Is Seidl's plan optimal for three particles with a Lorentzian repulsion?

On a continuous line, the unit cells from x = 0 to 6 have constant densities ρ = A 0.4, B 0.3, C 0.8, D 0.75, E 0.25, F 0.5. Pairs at distance d repel with w = 2.25/(d² + 2.25). V is the least mean repulsion of any plan, a joint distribution of the 3 positions with density ρ.

Bounds on V are rounded outwards (lower ones down, upper ones up), and percentages come from the printed numbers. Numbers after “at least” are rounded down, and those after “within” up, as is the constant κ.

With ∫xρ = 9.15 and ∫x²ρ = 35.400, the mean d² of a pair is at most (35.400 − 83.723/3) ≈ 7.492, which would need a fixed centre of mass. As w is falling and convex in d², V ≥ 0.692.

The running totals of ρ are 0.4, 0.7, 1.5, 2.25, 2.5, 3. Seidl's plan puts particles where they reach t, t + 1 and t + 2, for t uniform in (0, 1), moving linearly through
t | positions | repulsion, at the unrounded positions
0 | 0, 2.38, 3.67 | 1.003
0.25 | 0.63, 2.69, 4 | 1.077
0.4 | 1, 2.88, 4.6 | 0.969
0.5 | 1.33, 3, 5 | 0.951
0.7 | 2, 3.27, 5.4 | 1.077
1 | 2.38, 3.67, 6 | 1.013
Integrating over t gives V ≤ 1.023722. The plan would be optimal if w were convex in d, but w is concave below d ≈ 0.866. The tangent at d = 1.5 stays under w down to 0, and using it on that stretch makes w convex and gives V ≥ 1.020715. The two differ because neighbours come within 1.27.

A plan on cell centres becomes a continuous one, with the same distances, when all particles slide together across their cells. This one gives V ≤ 1.110:
probability | cells | d | repulsion, rounded
0.25 | ACD | 2, 3, 1 | 0.3600 + 0.2000 + 0.6923 = 1.2523
0.15 | ACE | 2, 4, 2 | 0.3600 + 0.1233 + 0.3600 = 0.8433
0.1 | BCE | 1, 3, 2 | 0.6923 + 0.2000 + 0.3600 = 1.2523
0.2 | BDF | 2, 4, 2 | 0.3600 + 0.1233 + 0.3600 = 0.8433
0.3 | CDF | 1, 3, 2 | 0.6923 + 0.2000 + 0.3600 = 1.2523

For a lower bound, take any plan and round each coordinate up or down at random, independently and without bias, to a mesh of spacing h. That adds a variance of h²/6 on average, so if w″ ≤ κ the repulsion rises by at most κh²/6 for each pair, or κh²/2 in all. Here w″ peaks at d² = 2.25, and κ = 0.223 suffices. Whatever the plan, each cell's weight goes equally to its ends, giving node occupations m. So for any potential u on the nodes, the rounded plan costs at least the mesh bound, Σmu + min(repulsion − Σu), minimized over all their configurations. For h = 1, with an optimal u rounded:
x = 0, 1, 2, 3, 4, 5, 6: m = 0.2, 0.35, 0.55, 0.775, 0.5, 0.375, 0.25; u = 0, 0.237, 0.646, 0.818, 0.646, 0.237, 0
Rounded down, Σmu is 1.4840 and the minimum is −0.4488, with particles at 0, 2 and 4.

Finer meshes, with upper bounds from sliding plans across cells of side h (the best of which stands for V in gap/V), give
h | nodes | mesh bound | κh²/2, rounded up | V ≥ | V ≤ | gap/V | time
1 | 7 | 1.035 | 0.112 | 0.923 | 1.110 | 18% | 0.01 s
1/2 | 13 | 1.025 | 0.028 | 0.997 | 1.048 | 5.0% | <0.01 s
1/4 | 25 | 1.0232 | 0.0070 | 1.0162 | 1.0293 | 1.3% | 0.01 s
1/8 | 49 | 1.02405 | 0.00175 | 1.02230 | 1.02483 | 0.25% | 0.03 s
1/16 | 97 | 1.02380 | 0.00044 | 1.02336 | 1.02400 | 0.063% | 0.1 s
1/32 | 193 | 1.023740 | 0.000109 | 1.023631 | 1.023789 | 0.015% | 0.6 s

The best of these bounds are 1.023631 ≤ V ≤ 1.023722, so Seidl's plan is within 0.0089%, but not proved optimal. Changing the range in w = s/(d² + s), and taking the better of the mesh h = 1/16 and the bounds from Seidl's plan:
s | V ≥ | V ≤ | Seidl's plan | which is
0.25 | 0.1884 | 0.1885 | 0.1885 | optimal, as the tangent at d = 0.5 leaves w unchanged at all its distances
1 | 0.5986 | 0.5987 | 0.5987 | optimal, as the tangent at d = 1 leaves w unchanged at all its distances
6.25 | 1.67141 | 1.67187 | 1.67653 | too high by at least 0.27%
20.25 | 2.3073 | 2.3076 | 2.3480 | too high by at least 1.7%